Hydrogen in a spherical cavity: hypervirial bounds

In atomic units, H = −½∇² − 1/r acts in the 3D continuum region r < 0.5, with ψ = 0 at r = 0.5. Use moments of the density to locate E, the lowest level with ℓ = 0, and its force on the wall at r = R = 0.5, meaning −∂E/∂R at fixed potential. Levels are counted within that sector.

Bounds, including intermediate ones, are rounded outwards (lower ones down, upper ones up), and the e at which the search starts is rounded down. Gaps come from the printed numbers.

With r = ½x and e = ½E, u = r × (radial function) obeys −u″ + Qu = eu, where Q = −1/x. Let ∫u² dx = 1 and w = u′(1)². For g(0) = 0, the commutator with g∂ + ∂g gives ⟨Dg⟩ = g(1)w, where Dg = ½g‴ + 2(e − Q)g′ − Q′g. So
  g = x: w = 2e + ⟨1/x⟩
  g = x²: w = 4e⟨x⟩ + 3
  g = x³: w = 6e⟨x²⟩ + 3 + 5⟨x⟩
  g = x⁴: w = 8e⟨x³⟩ + 12⟨x⟩ + 7⟨x²⟩
  g = x⁵: w = 10e⟨x⁴⟩ + 30⟨x²⟩ + 9⟨x³⟩
  g = x⁶: w = 12e⟨x⁵⟩ + 60⟨x³⟩ + 11⟨x⁴⟩
If Dg > 0 inside and g(1) ≤ 0, the two sides have opposite signs, so no level has that e. Dg is linear in e, so checking two energies excludes all between. The windows below are placed knowing the levels, from local-energy bounds.

Removing the wall at r = 0.5 lowers every level, to the Coulomb level n = 1, so E ≥ −1²/(2·1²) = −0.5000. The search therefore starts at e = −1.

g = x − 3x² + 2x³ has g(1) = 0 and
  x·Dg = e(2x − 12x² + 12x³) + 1 − 3x + 10x².
At e = −1 that is 1 − 5x + 22x² − 12x³, which stays above 0.69 on 0 < x < 1, coming closest near x = 0.13.
At e = 3 that is 1 + 3x − 26x² + 36x³, which stays above 0.33 on 0 < x < 1, coming closest near x = 0.41.
This excludes −1 ≤ e ≤ 3.

g = x − 5x² + 6x³ − 2x⁴ has g(1) = 0 and
  x·Dg = e(2x − 20x² + 36x³ − 16x⁴) + 1 + 3x + 6x² − 14x³.
At e = 3 that is 1 + 9x − 54x² + 94x³ − 48x⁴, which stays above 0.71 on 0 < x < 1, coming closest near x = 0.45.
At e = 4 that is 1 + 11x − 74x² + 130x³ − 64x⁴, which stays above 0.18 on 0 < x < 1, coming closest near x = 0.45.
This excludes 3 ≤ e ≤ 4.

g = 2x − 4x² − 14x³ + 37x⁴ − 28x⁵ + 7x⁶ has g(1) = 0 and
  x·Dg = e(4x − 16x² − 84x³ + 296x⁴ − 280x⁵ + 84x⁶) + 2 − 54x + 374x² − 581x³ + 168x⁴ + 77x⁵.
At e = 4 that is 2 − 38x + 310x² − 917x³ + 1352x⁴ − 1043x⁵ + 336x⁶, which stays above 0.11 on 0 < x < 1, coming closest near x = 0.89.
At e = 6 that is 2 − 30x + 278x² − 1085x³ + 1944x⁴ − 1603x⁵ + 504x⁶, which stays above 0.15 on 0 < x < 1, coming closest near x = 0.50.
This excludes 4 ≤ e ≤ 6.

g = 5x − 551x² + 2864x³ − 5211x⁴ + 3999x⁵ − 1106x⁶ has g(1) = 0 and
  x·Dg = e(10x − 2204x² + 17184x³ − 41688x⁴ + 39990x⁵ − 13272x⁶) + 5 + 6939x − 48212x² + 83493x³ − 30369x⁴ − 12166x⁵.
At e = 16 that is 5 + 7099x − 83476x² + 358437x³ − 697377x⁴ + 627674x⁵ − 212352x⁶, which stays above 0.067 on 0 < x < 1, coming closest near x = 0.25.
At e = 18 that is 5 + 7119x − 87884x² + 392805x³ − 780753x⁴ + 707654x⁵ − 238896x⁶, which stays above 0.23 on 0 < x < 1, coming closest near x = 0.75.
This excludes 16 ≤ e ≤ 18.

Local-energy bounds show that the lowest level is the only one between e = 6 and 16, with the next Δ ≈ 29.0 higher. For each degree of g, linear programs extend chains of excluded windows inwards from those two values until the steps become small, each aimed part of the way to the known level and checked exactly. On what is left, any g with g(1) = 1 puts w between the extremes of Dg.
degree | new windows | e ≥ | e ≤ | gap/Δ | w ≥ | w ≤ | seconds
4 | 0 | 6 | 16 | 0.34 | 14 | 40 | 0.06
6 | 12 | 6.9 | 9.6 | 0.093 | 16.5 | 23.1 | 0.3
8 | 14 | 7.2 | 8.4 | 0.041 | 17.0 | 19.9 | 0.4
10 | 22 | 7.33 | 7.67 | 0.012 | 17.21 | 18.07 | 0.6
12 | 4 | 7.35 | 7.65 | 0.010 | 17.25 | 18.04 | 0.3
14 | 4 | 7.36 | 7.64 | 0.0097 | 17.27 | 18.01 | 0.4
16 | 4 | 7.36 | 7.63 | 0.0093 | 17.28 | 17.98 | 0.5
The best of these give 14.72 ≤ E ≤ 15.26, and the force w/(2R³) = w/0.25 lies between 69.1 and 72.0.

The eigenfunction has e ≈ 7.37, ⟨1/x⟩ ≈ 2.557, ⟨x⟩ ≈ 0.4850 and ⟨x²⟩ ≈ 0.2685 (uncertified), so the first relation reads w ≈ 14.74 + 2.56 ≈ 17.3.